Is FHgBr linear or bent?

Let ρ be the departure of the F–Hg–Br angle of FHgBr from 180°, in radians, and model the bend as motion in a whole plane with radius ρ. In cm⁻¹,

H = −0.339∇² + V, V = 11426ρ² − 2908ρ⁴ + 604ρ⁶.

V was fitted to MP2/def2-TZVPP energies along a relaxed scan to ρ = 0.8 (rms error 0.9 cm⁻¹), and K = 0.339 comes from the mass-weighted length of that path's inner part; the rounded numbers define H. Its levels E(n, ℓ) have n radial nodes and angular momentum ℓ. Bound γ = 1 − 4[E(0,1) − E(0,0)]/[E(1,0) − E(0,0)], which is −1 for a harmonic linear molecule and +1 for a rigidly bent one. All claims are about this model, not about experiment.

Bounds, including derived ones, are rounded outwards (lower ones down, upper ones up). Slacks come from the printed numbers.

V is lowest at 180°, with harmonic quantum 2√(0.339·11426) = 124.5. Put t = ρ². The uncertainty relation in sector ℓ is ⟨−∇²⟩⟨t⟩ ≥ (ℓ + 1)², so a line under V(t) gives a bound. V exceeds its tangent at t = b by (−2908 + 1208b + 604t)(t − b)², which is nonnegative only for b ≥ 2.40. For ℓ = 0, b = 2.4073 gives −0.11 + 2√(0.339·7925.8522), so E(0,0) ≥ 103. For ℓ = 1, b = 2.4073 gives −0.11 + 4√(0.339·7925.8522), so E(0,1) ≥ 207. For ℓ = 2, b = 2.4073 gives −0.11 + 6√(0.339·7925.8522), so E(0,2) ≥ 310.

From above, the radial function ρ^p exp(−kt) has ⟨tʲ⟩ = (p + 1)…(p + j)/(2k)ʲ and kinetic energy 2Kk(1 + ℓ²/p), or 2Kk at ℓ = 0. For ℓ = 0, p = 0 and k = 91.5 give kinetic energy 62.03700 and ⟨V⟩ = 62.43716 − 0.17367 + 0.00059, so E(0,0) ≤ 124.3011. For ℓ = 1, p = 1 and k = 91.4 give kinetic energy 123.93840 and ⟨V⟩ = 125.01094 − 0.52215 + 0.00237, so E(0,1) ≤ 248.4296. For ℓ = 2, p = 2 and k = 91.3 give kinetic energy 185.70420 and ⟨V⟩ = 187.72180 − 1.04658 + 0.00595, so E(0,2) ≤ 372.3854.

Barta's bound, the least local energy Hψ/ψ of a nodeless radial function, can follow the shape of V. The function exp(−65.95t)(1 + 0.695t)^(−37) has local energy

(124.298 + 156.553t + 1622.9t² − 767.856t³ − 565.077t⁴ + 291.747t⁵)/(1 + 0.695t)²,

which dips to 124.2558 at t = 0.0052 and 150.7968 at t = 1.8. The table gives its minimum, checked by Sturm's theorem, and each bound's slack, which is its distance to the opposite bound in the last row of the final table, relative to the zero-point energy 124.3.

ℓ | Barta's function | bound | slack | slack of the tangent | slack from above
0 | exp(−65.95t)(1 + 0.695t)^(−37) | 124.255 | 0.037% | 17% | 8.0×10⁻⁵%
1 | ρ exp(−64.84t)(1 + 0.638t)^(−42) | 248.351 | 0.063% | 33% | 0.00018%
2 | ρ² exp(−61.7t)(1 + 0.515t)^(−58) | 372.304 | 0.065% | 50% | 0.00032%

E(1,0) has a node, so Barta's bound does not reach it. Write V = −700 + 8211ρ² + (112 + 604ρ²)(ρ² − 2.5)², and replace the square of R = ρ² − 2.5 by RPR ≤ R², where P projects on N states of the oscillator in front (and likewise for ρR, with ρ times those states), as Bazley and Fox do. That lowers every level and leaves a finite matrix. With Ritz values from above, in N + 2 states:

N | E(0,0) | E(0,1) | E(0,2) | E(1,0) | γ | time
1 | [−361, 125] | [−257, 249] | [−152, 373] | [−173, 373] | no bound | 10 ms
2 | [−130, 125] | [−26, 249] | [77, 373] | [38, 373] | no bound | 10 ms
3 | [99, 125] | [202, 249] | [305, 373] | [124, 373] | no bound | 10 ms
4 | [124.30099, 124.30101] | [248.42930, 248.42939] | [372.38475, 372.38501] | [327, 373] | [−1.45, −0.99] | 10 ms
5 | [124.30100, 124.30101] | [248.42938, 248.42939] | [372.38500, 372.38501] | [372.21224, 372.21261] | [−1.00279, −1.00278] | 10 ms

So in this model FHgBr is close to the linear limit. E(1,0) − E(0,2), which is zero for an oscillator, lies in [−0.17277, −0.17239].

Gaps and ratios use the printed bounds unless stated. Intermediate decimals and uncertified values are each rounded from full precision. The verdict uses the row N = 5.